Two-electron density-matrix bounds for HOSi⁻, (10e, 8o)

The model geometry is Cs, with these bond lengths in Å: Si–O 1.77; O–H 0.96. Angle: H–O–Si 104°. H is the Coulomb Hamiltonian of 10 electrons in the 8 natural orbitals of a ¹A′ CASSCF/cc-pVTZ solution, with 7 inner orbitals (6 a′, 1 a″) kept full. This finite model is defined by its integrals in double precision, and its lower bounds say nothing about the continuum.

Orbitals (Cs labels; main atomic weights; outer means beyond the valence shells):
1 (a′): on Si; Si 3s 83%, Si 3p 12%
2 (a′): on O; O 2s 77%, O 2p 16%
3 (a′): σ(Si–O); O 2p 74%, Si 3p 14%
4 (a′): σ(O–H); O 2p 69%, H 1s 26%
5 (a″): O 2pπ
6 (a″): partly outer O p
7 (a′): σ*(O–H); H 1s 55%, O 2p 24%, non-valence 12%
8 (a′): partly outer

The determinant Φ with occupations |22222000⟩ lies at −364.3376 hartree. E is H's lowest singlet eigenvalue, in millihartree (mEh) from there, and −E will be called the correlation energy. How closely does each positivity condition bound E, and what does it forbid?

Energy bounds are rounded outwards (lower ones down, upper ones up). The gaps and percentages that follow come from the printed numbers, and are rounded down where marked ≥.

⟨H⟩ is linear in the one- and two-electron density matrices (the moments), so its minimum under conditions that every state obeys is a lower bound, here certified in interval arithmetic. The minimizing moments are called the optimum. With annihilators a, occupations n = a†a and their total N, ⟨B†B⟩ ≥ 0 for any linear combination B of monomials aa (D), a†a† (Q) or a†a (G). For aaa (T1) or a†aa (T2), the three-electron terms cancel in ⟨B†B + BB†⟩ ≥ 0. The moments are spin-invariant, and obey the sum rules ⟨X(N − 10)⟩ = ⟨XS_z⟩ = 0 for X = 1 or a†a. So the 10 electrons form 15 singlet and 30 triplet pairs, and the 6 holes 6 and 9. The 616 distinct moments fill blocks of these sizes.
operators | A′ | A″
D, Q, spin 0 | 24 | 12
D, Q, spin 1 | 16 | 12
G, spin 0 | 40 | 24
G, spin 1 | 40 | 24
T1, spin 1/2 | 94 | 74
T1, spin 3/2 | 26 | 30
T2, spin 1/2 | 288 | 224
T2, spin 3/2 | 120 | 104

H couples Φ by V = 250 mEh to a function with occupations |22121101⟩ that lies Δ = 2262 above it, so those two alone reach about Δ/2 − √(V² + Δ²/4) = −27. Full CI (616 ¹A′ functions) gives a state Ψ with the leading weights |22222000⟩ 0.963, |22121101⟩ 0.0072, |22211110⟩ 0.0060, |22202020⟩ 0.0058, |22220200⟩ 0.0052, |22112011⟩ 0.0051 and occupations 2.000, 1.999, 1.977, 1.975, 1.974, 0.026, 0.026, 0.024. Ψ proves E ≤ −101.737 and is numerically exact, so a lower bound's gap to that is its own slack. Among cheaper upper bounds, CISD (76 functions) gives −97.6, CISDT (242 functions) gives −97.8 and CISDTQ (471 functions) gives −101.694.

In the ladder, Pauli caps each spin orbital at one electron. An eigenvalue is the least value of a condition's mean square over B with coefficients of norm 1, and the last column has those below −10⁻⁵ of the next two conditions, at each optimum.
conditions | E ≥ | gap | gap over −E | seconds | eigenvalues
D | −7486 | 7384.263 | 7258% | 0.2 | Q −3.9, G −20
D+Pauli | −5102 | 5000.263 | 4915% | 0.2 | Q −1.0, G −6.0
DQ | −595 | 493.263 | 485% | 0.2 | G −0.95, T1 −0.20
DG | −116.78 | 15.043 | 15% | 0.3 | Q −0.025, T1 −0.014
DQG | −105.69 | 3.953 | 3.9% | 0.4 | T1 −0.0016, T2 −0.0022
DQG+T1 | −104.46 | 2.723 | 2.7% | 0.6 | T2 −0.00082
DQG+T2 | −102.025 | 0.288 | 0.28% | 4.0 | –
DQG+T1+T2 | −102.025 | 0.288 | 0.28% | 4.5 | –

D alone lets orbital 1 [on Si] hold 4.88 electrons, and Pauli closes 32% of the D gap.

The D+Pauli optimum violates Q, for example on orbital 1 [on Si]. For B = a†₁↑a†₁↓, B†B = (1−n₁↑)(1−n₁↓) = 1 − n₁↑ − n₁↓ + n₁↑n₁↓ has the rounded mean 0.000 in Ψ, but −0.990 in that optimum. In all, Q closes 90% of the D+Pauli gap. Imposing this inequality alone gives E ≥ −4620, or 11% of the gain from Q.

The DQ optimum violates G, for example on orbitals 3 [σ(Si–O)], 5 [O 2pπ], 6 [partly outer O p] and 8 [partly outer]. Take B₁ = a†₆↑a₅↑, B₂ = a†₅↓a₆↓ and B₃ = a†₃↑a₈↑.
rounded mean of | Ψ | DQ
B₁†B₁ = n₅↑(1−n₆↑) = n₅↑ − n₅↑n₆↑ | 0.986 | 0.915
B₂†B₂ = (1−n₅↓)n₆↓ = n₆↓ − n₅↓n₆↓ | 0.012 | 0.084
B₃†B₃ = (1−n₃↑)n₈↑ = n₈↑ − n₃↑n₈↑ | 0.011 | 0.083
B₁†B₂ = a†₅↑a₆↑a†₅↓a₆↓ = a†₅↑a†₅↓a₆↓a₆↑ | −0.073 | −0.278
B₁†B₃ = a†₅↑a₆↑a†₃↑a₈↑ = −a†₃↑a†₅↑a₈↑a₆↑ | −0.036 | −0.274
B₂†B₃ = a†₆↓a₅↓a†₃↑a₈↑ = −a†₃↑a†₆↓a₈↑a₅↓ | 0.007 | 0.000
For B = B₁ + 2B₂ + 2B₃, the last column gives ⟨B†B⟩ = 0.915 + 4×0.084 + 4×0.083 − 4×0.278 − 4×0.274 + 8×0.000 = −0.625, against 0.698 in Ψ. In all, G closes 99.2% of the DQ gap. Imposing this 3×3 block alone gives E ≥ −564, or 6.3% of the gain from G. All of G on these 4 orbitals gives E ≥ −410, or 38% of that gain.

The DG optimum violates Q, for example on orbitals 2 [on O], 5 [O 2pπ] and 6 [partly outer O p]. Take B₁ = a†₆↑a†₆↓, B₂ = a†₅↑a†₅↓ and B₃ = a†₂↑a†₂↓.
rounded mean of | Ψ | DG
B₁†B₁ = (1−n₆↑)(1−n₆↓) = 1 − n₆↑ − n₆↓ + n₆↑n₆↓ | 0.980 | 0.979
B₂†B₂ = (1−n₅↑)(1−n₅↓) = 1 − n₅↑ − n₅↓ + n₅↑n₅↓ | 0.006 | 0.005
B₃†B₃ = (1−n₂↑)(1−n₂↓) = 1 − n₂↑ − n₂↓ + n₂↑n₂↓ | 0.000 | 0.001
B₁†B₂ = a₆↓a₆↑a†₅↑a†₅↓ = a†₅↑a†₅↓a₆↓a₆↑ | −0.073 | −0.084
B₁†B₃ = a₆↓a₆↑a†₂↑a†₂↓ = a†₂↑a†₂↓a₆↓a₆↑ | −0.012 | −0.049
B₂†B₃ = a₅↓a₅↑a†₂↑a†₂↓ = a†₂↑a†₂↓a₅↓a₅↑ | 0.001 | −0.002
For B = B₁ + 5B₂ + 5B₃, the last column gives ⟨B†B⟩ = 0.979 + 25×0.005 + 25×0.001 − 10×0.084 − 10×0.049 − 50×0.002 = −0.301, against 0.330 in Ψ. In all, Q closes 74% of the DG gap. Imposing this 3×3 block alone gives E ≥ −115.70, or 9.7% of the gain from Q. All of Q on these 3 orbitals gives E ≥ −115.44, or 12% of that gain.

The DQG optimum violates T1, for example on orbitals 3 [σ(Si–O)], 7 [σ*(O–H)] and 8 [partly outer]. Take B₁ = a₈↑a₇↓a₃↑ and B₂ = a₈↓a₈↑a₃↑ (braces are anticommutators).
rounded mean of | Ψ | DQG
{B₁†, B₁} = n₃↑n₇↓n₈↑ + (1−n₃↑)(1−n₇↓)(1−n₈↑) = 1 − n₃↑ − n₇↓ − n₈↑ + n₃↑n₇↓ + n₃↑n₈↑ + n₇↓n₈↑ | 0.00067 | 0.00063
{B₂†, B₂} = n₃↑n₈↑n₈↓ + (1−n₃↑)(1−n₈↑)(1−n₈↓) | 0.00094 | 0.00054
{B₁†, B₂} = −[n₃↑n₈↑ − (1−n₃↑)(1−n₈↑)]a†₇↓a₈↓ = (1 − n₃↑ − n₈↑)a†₇↓a₈↓ | −0.00046 | −0.00084
In the last column the cross term's size exceeds the Cauchy–Schwarz limit √(0.00063×0.00054) = 0.00058. For B = B₁ + B₂, ⟨B†B + BB†⟩ = 0.00063 + 0.00054 − 2×0.00084 = −0.00051, against 0.00069 in Ψ. In all, T1 closes 31% of the DQG gap. Imposing this 2×2 block alone gains next to nothing. All of T1 on these 3 orbitals gives E ≥ −105.66, or 2.4% of the gain from T1.

The DQG optimum violates T2, for example on orbitals 4 [σ(O–H)], 7 [σ*(O–H)] and 8 [partly outer]. Take B₁ = a†₈↓a₇↑a₄↑ and B₂ = a†₇↓a₇↑a₄↑.
rounded mean of | Ψ | DQG
{B₁†, B₁} = n₄↑n₇↑(1−n₈↓) + (1−n₄↑)(1−n₇↑)n₈↓ = n₈↓ + n₄↑n₇↑ − n₄↑n₈↓ − n₇↑n₈↓ | 0.00105 | 0.00054
{B₂†, B₂} = n₄↑n₇↑(1−n₇↓) + (1−n₄↑)(1−n₇↑)n₇↓ | 0.00073 | 0.00052
{B₁†, B₂} = −[n₄↑n₇↑ − (1−n₄↑)(1−n₇↑)]a†₇↓a₈↓ = (1 − n₄↑ − n₇↑)a†₇↓a₈↓ | 0.00041 | 0.00077
In the last column the cross term's size exceeds the Cauchy–Schwarz limit √(0.00054×0.00052) = 0.00053. For B = B₁ − B₂, ⟨B†B + BB†⟩ = 0.00054 + 0.00052 − 2×0.00077 = −0.00048, against 0.00096 in Ψ. In all, T2 closes 93% of the DQG gap. Imposing this 2×2 block alone gains next to nothing. All of T2 on these 3 orbitals gives E ≥ −105.66, or 0.8% of the gain from T2.

The DQG+T1 optimum violates T2, for example on orbitals 2 [on O] and 6 [partly outer O p]. For B = a†₂↓a₆↑a₂↑, {B†, B} = n₂↑(1−n₂↓)n₆↑ + (1−n₂↑)n₂↓(1−n₆↑) = n₂↓ − n₂↑n₂↓ + n₂↑n₆↑ − n₂↓n₆↑ has the mean 0.00005 in Ψ, but −0.00011 in that optimum. In all, T2 closes 89% of the DQG+T1 gap. Imposing this inequality alone gives E ≥ −104.42, or 1.6% of the gain from T2. All of T2 on these 2 orbitals gives E ≥ −104.42, or 1.6% of that gain.

The optima's moments, here and above, are uncertified. In this selection, n with no arrow counts both spins, and S is an orbital's spin.
rounded mean of | Ψ | DQG+T1+T2 | DQG+T1 | DQG | DQ
n₁ | 2.000 | 2.000 | 1.999 | 1.999 | 1.996
n₂ | 1.999 | 1.999 | 1.999 | 1.998 | 1.999
n₃ | 1.977 | 1.977 | 1.976 | 1.975 | 1.833
n₄ | 1.975 | 1.975 | 1.974 | 1.973 | 1.832
n₅ | 1.974 | 1.974 | 1.973 | 1.973 | 1.831
n₆ | 0.026 | 0.026 | 0.028 | 0.028 | 0.169
n₇ | 0.026 | 0.026 | 0.027 | 0.028 | 0.169
n₈ | 0.024 | 0.024 | 0.025 | 0.025 | 0.170
a†₇↑a†₇↓a₄↓a₄↑ | −0.077 | −0.078 | −0.079 | −0.083 | −0.273
a†₆↑a†₆↓a₅↓a₅↑ | −0.073 | −0.074 | −0.076 | −0.075 | −0.278
a†₈↑a†₈↓a₃↓a₃↑ | −0.066 | −0.066 | −0.069 | −0.070 | −0.270
S₅·S₆ | −0.010 | −0.009 | −0.010 | −0.010 | 0.000
S₃·S₈ | −0.008 | −0.008 | −0.009 | −0.009 | 0.000

So −102.025 ≤ E ≤ −101.737. CISD provably holds at least 97.6/105.69 ≥ 92.3% of the correlation energy by DQG, and 97.6/102.025 ≥ 95.6% by DQG+T1+T2.